Lower bounds from smaller clusters, for charges (+1, +3, −1, −1, −2) of masses (10, 5, 1, 1, 1) in a plane

Five point charges move in a continuous plane, with H = Σ pᵢ²/2mᵢ + Σᵢ<ⱼ qᵢqⱼ/rᵢⱼ and ħ = 1. Particles 1 to 5 have charges +1, +3, −1, −1, −2 and masses 10, 5, 1, 1, 1. E is the bottom of the spectrum, at zero total momentum, with identical particles symmetric in space. Labels such as 13 name groups of particles. Bound E by splitting H.

Bounds are rounded outwards (lower ones down, upper ones up). Gaps, and percentages of them, come from the printed numbers.

If H is split into pieces, E is at least the sum of their ground energies. An attraction −g/r with kinetic energy νk²/2, where the momentum k is conjugate to the separation, has the ground energy −2g²/ν. An isolated pair has ν = 1/mᵢ + 1/mⱼ:
attracting pairs | g | ν | energy alone
13, 14 | 1 | 1.1 | −20/11
15 | 2 | 1.1 | −80/11
23, 24 | 3 | 1.2 | −15
25 | 6 | 1.2 | −60

Drop the repulsions (12, 34, 35, 45) and divide each particle's kinetic energy equally among its attractions. Rounded down, the pairs get ν₁₃ = ν₁₄ = ν₁₅ = 8/15; ν₂₃ = ν₂₄ = ν₂₅ = 17/30, so E ≥ −2[2 × 1/(8/15) + 4/(8/15) + 2 × 9/(17/30) + 36/(17/30)] ≥ −213.09. Better, particle 1 gives all to 15; 2 gives all to 25; 3 gives 0.25 to 13 and 0.75 to 23; 4 gives 0.25 to 14 and 0.75 to 24; 5 gives 0.23 to 15 and 0.77 to 25. Then ν₁₃ = ν₁₄ = 0.25; ν₁₅ = 0.33; ν₂₃ = ν₂₄ = 0.75; ν₂₅ = 0.97, and E ≥ −2[2 × 1/0.25 + 4/0.33 + 2 × 9/0.75 + 36/0.97] ≥ −162.47.

At zero total momentum p₁ can be eliminated, and any combination Σcₙpₙ with cⱼ − cᵢ = 1 (and c₁ = 0) is conjugate to the separation of i and j. A semidefinite program picks
k₁₃ = 0.223p₂ + p₃ + 0.171p₄ + 0.193p₅, ν₁₃ = 0.329
k₁₄ = 0.223p₂ + 0.171p₃ + p₄ + 0.193p₅, ν₁₄ = 0.329
k₁₅ = 0.553p₂ + 0.38p₃ + 0.38p₄ + p₅, ν₁₅ = 0.468
k₂₃ = −0.153p₂ + 0.847p₃ − 0.057p₄ − 0.096p₅, ν₂₃ = 0.945
k₂₄ = −0.153p₂ − 0.057p₃ + 0.847p₄ − 0.096p₅, ν₂₄ = 0.945
k₂₅ = −0.268p₂ − 0.1p₃ − 0.1p₄ + 0.732p₅, ν₂₅ = 1.098
To three decimals, Σνk² is 0.299p₂² + 1.098p₃² + 1.098p₄² + 1.098p₅² + 0.199p₂·p₃ + 0.199p₂·p₄ + 0.199p₂·p₅ + 0.2p₃·p₄ + 0.2p₃·p₅ + 0.2p₄·p₅, and twice the kinetic energy is 0.3p₂² + 1.1p₃² + 1.1p₄² + 1.1p₅² + 0.2p₂·p₃ + 0.2p₂·p₄ + 0.2p₂·p₅ + 0.2p₃·p₄ + 0.2p₃·p₅ + 0.2p₄·p₅. Unrounded, the latter minus the former is positive semidefinite. So E ≥ −2[2 × 1/0.329 + 4/0.468 + 2 × 9/0.945 + 36/1.098] ≥ −132.93.

A triple can also keep part of a repulsion. Each takes a positive part of the kinetic form, which fixes its three ν (rounded here, with their shares of the isolated values; the rest of each is spent in triples that lack that pair). Its energy is at least inf (hφ)/φ for its Hamiltonian h and any φ > 0 (Barta). Here log φ is a polynomial of 255 terms in compactified distances, and Bernstein expansions verify the infimum. With optimized shares:
134: potential −0.47/r₁₃ − 0.47/r₁₄ + 0.6/r₃₄, with ν₁₃ = 0.2359 (21%), ν₁₄ = 0.2359 (21%), ν₃₄ = 0.0638 (3.2%). Its pair 13 alone would have −1.873, and the triple is above −1.945.
234: potential −0.33/r₂₃ − 0.33/r₂₄ + 0.4/r₃₄, with ν₂₃ = 0.1423 (12%), ν₂₄ = 0.1423 (12%), ν₃₄ = 0.1134 (5.7%). Its pair 23 alone would have −1.531, and the triple is above −1.577.
235 (and likewise 245): potential −2.19/r₂₃ − 1.56/r₂₅ + 2/r₃₅, with ν₂₃ = 0.6567 (55%), ν₂₅ = 0.3003 (25%), ν₃₅ = 0.6226 (31%). Its pair 25 alone would have −16.21, and the triple is above −17.249.
123 (and likewise 124): potential −0.53/r₁₃ − 0.48/r₂₃ + 0.36/r₁₂, with ν₁₃ = 0.3882 (35%), ν₂₃ = 0.3305 (28%), ν₁₂ = 0.0129 (4.3%). Its pair 13 alone would have −1.447, and the triple is above −2.417, by a smaller φ of 71 terms.
125: potential −2/r₁₅ − 2.88/r₂₅ + 2.28/r₁₂, with ν₁₅ = 0.6612 (60%), ν₂₅ = 0.5993 (50%), ν₁₂ = 0.0572 (19%). Its pair 25 alone would have −27.68, and the triple is above −27.846.
No attraction goes to 135 or 145. So E ≥ −1.945 − 1.577 − 2 × 17.249 − 2 × 2.417 − 27.846 ≥ −70.70.

From above, 300 correlated Gaussians give E ≤ −65.66, in ball arithmetic. Relative to that energy:
pieces | E ≥ | gap | seconds
pairs, equal shares | −213.09 | 225% | –
pairs, tuned shares | −162.47 | 147% | –
pairs, mixed momenta | −132.93 | 102% | 0.02
triples | −70.70 | 7.7% | 230
Thus −70.70 ≤ E ≤ −65.66, from the row for triples. Triples close 93% of the gap that pairs leave.

The rest is uncertified. The triples' own trial energies add up to −69.81, so up to about 18% of their gap comes from bounding them, and the rest from the splitting. With the repulsions dropped, the best triples would give about −127. In the Gaussian state the repulsion is 8.46 (12), 2.45 (34) and 15.5 (35, 45), or 39% of the pairs' gap of 67.27. Each triple's mean in that state exceeds its bound. The last column is the loss, relative to |E|, of the best splitting without that triple and its copies.
triple | mean | excess, over all copies | loss without it
134 | −0.975 | 0.970 | 0.92%
234 | −1.196 | 0.381 | under 0.5%
235 (×2) | −16.373 | 1.752 | 29%
123 (×2) | −1.847 | 1.140 | 3.2%
125 | −27.056 | 0.790 | 24%

The relaxations' optimal ⟨1/r⟩, beside the Gaussian state's:
pairs | coupling | pairs' optimum | triples' optimum | Gaussians
12 | +3 | dropped | 3.1 | 2.82
13, 14 | −1 | 12.2 | 5.3 | 3.59
15 | −2 | 17.1 | 4.6 | 3.12
23, 24 | −3 | 12.7 | 5.9 | 4.65
25 | −6 | 21.9 | 19 | 19.4
34 | +1 | dropped | 1.9 | 2.45
35, 45 | +2 | dropped | 3.8 | 3.87